Necessary and sufficient conditions for the tail 1/r³ with interior 2 − r to bind

In the continuum in three dimensions, H = −∇² − g v(r) (ħ = 1, mass ½), with v(r) = 2 − r for r < 1 and v(r) = 1/r³ beyond. For angular momenta ℓ = 0, 1, 4, 5, 6, 7 and 15, bound the coupling at which the first bound state appears.

Bounds and their coefficients are rounded outwards (lower bounds down, sufficient couplings up). The table of lower bounds and the errors come from the printed numbers.

With t = ln r and λ = ℓ + ½, a sector binds exactly when some w(t), which stands for √r times the radial function, has ∫(w′² + λ²w²) dt < g∫q w² dt, where q = r²v. Hölder's inequality and the sharp Sobolev inequality on the line then require g^p I(p) ≥ C(2λ)^(2p−1), with I(p) = ∫q^p dt and C = p^p Γ(p)²/((p − 1)^(p−1) Γ(2p)) (Glaser–Martin–Grosse–Thirring). p = 1 is Bargmann's condition.

I(1) = ∫₀¹ [2r − r²] dr + ∫₁^∞ dr/r² = 1 − 1/3 + 1 = 5/3 ≈ 1.66667, so g ≥ 6λ/5
I(5/4) ≈ 1.34993, so g ≥ 2.0282λ^(6/5)
I(3/2) ≈ 1.13663, so g ≥ 2.3447λ^(4/3)
I(2) = ∫₀¹ [4r³ − 4r⁴ + r⁵] dr + ∫₁^∞ dr/r³ = 1 − 4/5 + 1/6 + 1/2 = 13/15 ≈ 0.866667, so g ≥ 2.4806λ^(3/2)
I(3) = ∫₀¹ [8r⁵ − 12r⁶ + 6r⁷ − r⁸] dr + ∫₁^∞ dr/r⁴ = 4/3 − 12/7 + 3/4 − 1/9 + 1/3 = 149/252 ≈ 0.591270, so g ≥ 2.3006λ^(5/3)
I(4) = ∫₀¹ [16r⁷ − 32r⁸ + 24r⁹ − 8r¹⁰ + r¹¹] dr + ∫₁^∞ dr/r⁵ = 2 − 32/9 + 12/5 − 8/11 + 1/12 + 1/4 = 223/495 ≈ 0.450505, so g ≥ 2.0944λ^(7/4)
I(6) = ∫₀¹ [64r¹¹ − 192r¹² + 240r¹³ − 160r¹⁴ + 60r¹⁵ − 12r¹⁶ + r¹⁷] dr + ∫₁^∞ dr/r⁷ = 16/3 − 192/13 + 120/7 − 32/3 + 15/4 − 12/17 + 1/18 + 1/6 = 17077/55692 ≈ 0.306633, so g ≥ 1.8168λ^(11/6)
p → ∞ is Hardy's bound. q peaks at r = 1, and q ≤ 1 gives g ≥ λ².

The resulting lower bounds on g are:
ℓ | p = 1 | 5/4 | 3/2 | 2 | 3 | 4 | 6 | ∞
0 | 0.600 | 0.882 | 0.9304 | 0.877 | 0.724 | 0.622 | 0.509 | 0.250
1 | 1.80 | 3.29 | 4.02 | 4.55 | 4.52 | 4.25 | 3.82 | 2.25
4 | 5.40 | 12.3 | 17.4 | 23.6 | 28.2 | 29.11 | 28.63 | 20.2
5 | 6.60 | 15.6 | 22.7 | 31.9 | 39.4 | 41.37 | 41.36 | 30.2
6 | 7.80 | 19.1 | 28.4 | 41.1 | 52.0 | 55.4 | 56.18 | 42.2
7 | 9.00 | 22.7 | 34.4 | 50.9 | 66.1 | 71.1 | 73.04 | 56.2
15 | 18.6 | 54.3 | 90.6 | 151 | 221 | 253 | 276.4 | 240

As v never rises, the s wave also needs √g ∫√v dr ≥ π/2 (Calogero–Cohn), and ∫√v dr ≈ 3.21895 gives g ≥ 0.238.

Any trial w gives a sufficient coupling, the left side's integral over the right's. Calogero's has a kink at r = R, and the Sobolev optimizers are smooth.
ℓ = 0: √min(r/R, R/r) with R = 1.1 gives 1/0.91998, or 1.087. √sech(ln(r/1.2)) gives (3π/8)/1.25291, or 0.9403.
ℓ = 1: min(r/R, R/r)^(3/2) with R = 1 gives 3/0.48333, or 6.21. sech(3 ln(r/1.1)/2) gives 4/0.852662, or 4.692.
ℓ = 4: min(r/R, R/r)^(9/2) with R = 1 gives 9/0.19848, or 45.4. sech³(3 ln(r)/2) gives (576/35)/0.559241, or 29.43.
ℓ = 5: min(r/R, R/r)^(11/2) with R = 1 gives 11/0.16575, or 66.4. sech³(11 ln(r)/6) gives (704/35)/0.477763, or 42.11.
ℓ = 6: min(r/R, R/r)^(13/2) with R = 1 gives 13/0.14226, or 91.4. sech⁵(13 ln(r)/10) gives (6656/231)/0.506980, or 56.84.
ℓ = 7: min(r/R, R/r)^(15/2) with R = 1 gives 15/0.12459, or 120.4. sech⁵(3 ln(r)/2) gives (2560/77)/0.451790, or 73.59.
ℓ = 15: min(r/R, R/r)^(31/2) with R = 1 gives 31/0.062444, or 497. sech⁸(31 ln(r)/16) gives (1015808/12155)/0.294590, or 283.69.

A validated node count gives the true thresholds, and relative errors are measured from the middle of its interval. The table has them for the better upper bound and for the best finite p above. Its last columns share out the latter's loss, unless that is negligible, between the two inequalities, in the true state (uncertified).
ℓ | between | upper bound's error | p | its error | Hölder's share | Sobolev's
0 | 0.93868 and 0.93869 | 0.17% | 3/2 | 0.88% | 85% | 15%
1 | 4.6599 and 4.6600 | 0.69% | 2 | 2.4% | 77% | 23%
4 | 29.327 and 29.328 | 0.35% | 4 | 0.74% | 82% | 18%
5 | 41.892 and 41.893 | 0.52% | 4 | 1.2% | 77% | 23%
6 | 56.591 and 56.592 | 0.44% | 6 | 0.73% | 76% | 24%
7 | 73.410 and 73.411 | 0.24% | 6 | 0.50% | 81% | 19%
15 | 283.379 and 283.380 | 0.11% | 6 | 2.5% | 70% | 30%